Building the Kantorovich potential of four atoms on 7 sites of a body-centred cubic lattice

A finite lattice model has four atoms, at most one per site. With coordinates in units of 1/√3, the sites are A (3,2,0), B (0,1,1), C (2,1,1), D (4,3,1), E (1,0,2), F (1,2,2), G (3,2,2). The soft-core pair energy 200/(1 + r⁶/64) is rounded to w = 197, 193, 154, 113, 100, 40, 36 at squared distances r² = 1, 4/3, 8/3, 11/3, 4, 19/3, 20/3. The mean occupations are ρ = A 0.6, B 0.4, C 0.8, D 0.3, E 0.5, F 0.7, G 0.7. A plan is a mixture of configurations (lists of occupied sites) with these means, and V is the least mean repulsion of any plan. No quantum state with these occupations has less.

The pair energies are
    B   C   D   E   F   G
A 113 197 197 100 154 193
B     193  36 197 197 113
C         154 197 197 197
D              40 113 197
E                 193 154
F                     193

Given any potential u on the sites, call a configuration's repulsion minus its sum of u its net energy. If c is the lowest of the 35 net energies, averaging gives V ≥ c + Σ u_i ρ_i. Start from the Hartree potential Σ_{j≠i} w_ij ρ_j, rounded: u = A 555, B 549, C 616, D 493, E 551, F 594, G 590. The lowest is ABDE, with c = 683 − 555 − 549 − 493 − 551 = −1465, so V ≥ −1465 + 2297.6 = 832.6.

If every lowest configuration has at most k atoms in a set S, but ρ(S) > k, raising u on S by δ gains δ(ρ(S) − k), until a fuller configuration ties. Each step scans many sets for an S with a large gain. It lists the configurations that are lowest, then one that ties with them soonest and its present net energy.
1. S = ACFG has ρ = 2.8 but gets 1 from ABDE. ADEF has 2 there, at 797 − 555 − 493 − 551 − 594 = −1396, so δ = 69. Now u = (624, 549, 685, 493, 551, 663, 659), c = −1534, V ≥ 956.8.
2. S = CEG has ρ = 2 but gets 1 from ABDE, ADEF. BDEG has 2 there, at 737 − 549 − 493 − 551 − 659 = −1515, so δ = 19. Now u = (624, 549, 704, 493, 570, 663, 678), c = −1553, V ≥ 975.8.
3. S = CF has ρ = 1.5 but gets at most 1 from ABDE, ADEF, BDEG. ACFG has 2 there, at 1131 − 624 − 704 − 663 − 678 = −1538, so δ = 15. Now u = (624, 549, 719, 493, 570, 678, 678), c = −1568, V ≥ 983.3.
4. S = BCEFG has ρ = 3.1 but gets at most 3 from ACFG, ADEF. BCFG has 4 there, at 1090 − 549 − 719 − 678 − 678 = −1534, so δ = 34. Now u = (624, 583, 753, 493, 604, 712, 712), c = −1670, V ≥ 986.7.
5. S = ABDE has ρ = 1.8 but gets 1 from ACFG, BCFG. ABFG has 2 there, at 963 − 624 − 583 − 712 − 712 = −1668, so δ = 2. Now u = (626, 585, 753, 495, 606, 712, 712), c = −1672, V ≥ 988.3.
6. S = EG has ρ = 1.2 but gets 1 from ABFG, ACFG, BCFG, CDEF. AEFG has 2 there, at 987 − 626 − 606 − 712 − 712 = −1669, so δ = 3. Now u = (626, 585, 753, 495, 609, 712, 715), c = −1675, V ≥ 988.9.
7. S = ABCE has ρ = 2.3 but gets 2 from ABFG, ACFG, AEFG, BCFG, CDEF. ABCG has 3 there, at 1006 − 626 − 585 − 753 − 715 = −1673, so δ = 2. Now u = (628, 587, 755, 495, 611, 712, 715), c = −1679, V ≥ 989.5.

The lowest configurations can now be mixed into ρ, and such a plan attains the bound:
probability | configuration | repulsion | sum of u
0.3 | ABCG | 113 + 197 + 193 + 193 + 113 + 197 = 1006 | 2685
0.3 | CDEF | 154 + 197 + 197 + 40 + 113 + 193 = 894 | 2573
0.2 | AEFG | 100 + 154 + 193 + 193 + 154 + 193 = 987 | 2666
0.1 | ACFG | 197 + 154 + 193 + 197 + 197 + 193 = 1131 | 2810
0.1 | BCFG | 193 + 197 + 113 + 197 + 197 + 193 = 1090 | 2769
Hence V = 0.3·1006 + 0.3·894 + 0.2·987 + 0.1·1131 + 0.1·1090 = 989.5, which is 159.18 below the mean field, Σ_{i<j} w_ij ρ_i ρ_j = 1148.68. Relative to that 159.18, the gap was 98.6% initially, 8.6% after step 2, 1.8% after step 4 and 0.38% after step 6.

An error in the potential leaves the bound valid, at this price:
change | a lowest configuration | change in c | change in Σ u_i ρ_i | loss
u_C + 5 | ABCG | −5 | 4 | 1
u_C − 5 | ABFG | 0 | −4 | 4
u_F + 5 | ABFG | −5 | 3.5 | 1.5
u_F − 5 | ABCG | 0 | −3.5 | 3.5
u_G + 5 | ABCG | −5 | 3.5 | 1.5
u_G − 5 | CDEF | 0 | −3.5 | 3.5
u_A + 5 | ABCG | −5 | 3 | 2
u_A − 5 | BCFG | 0 | −3 | 3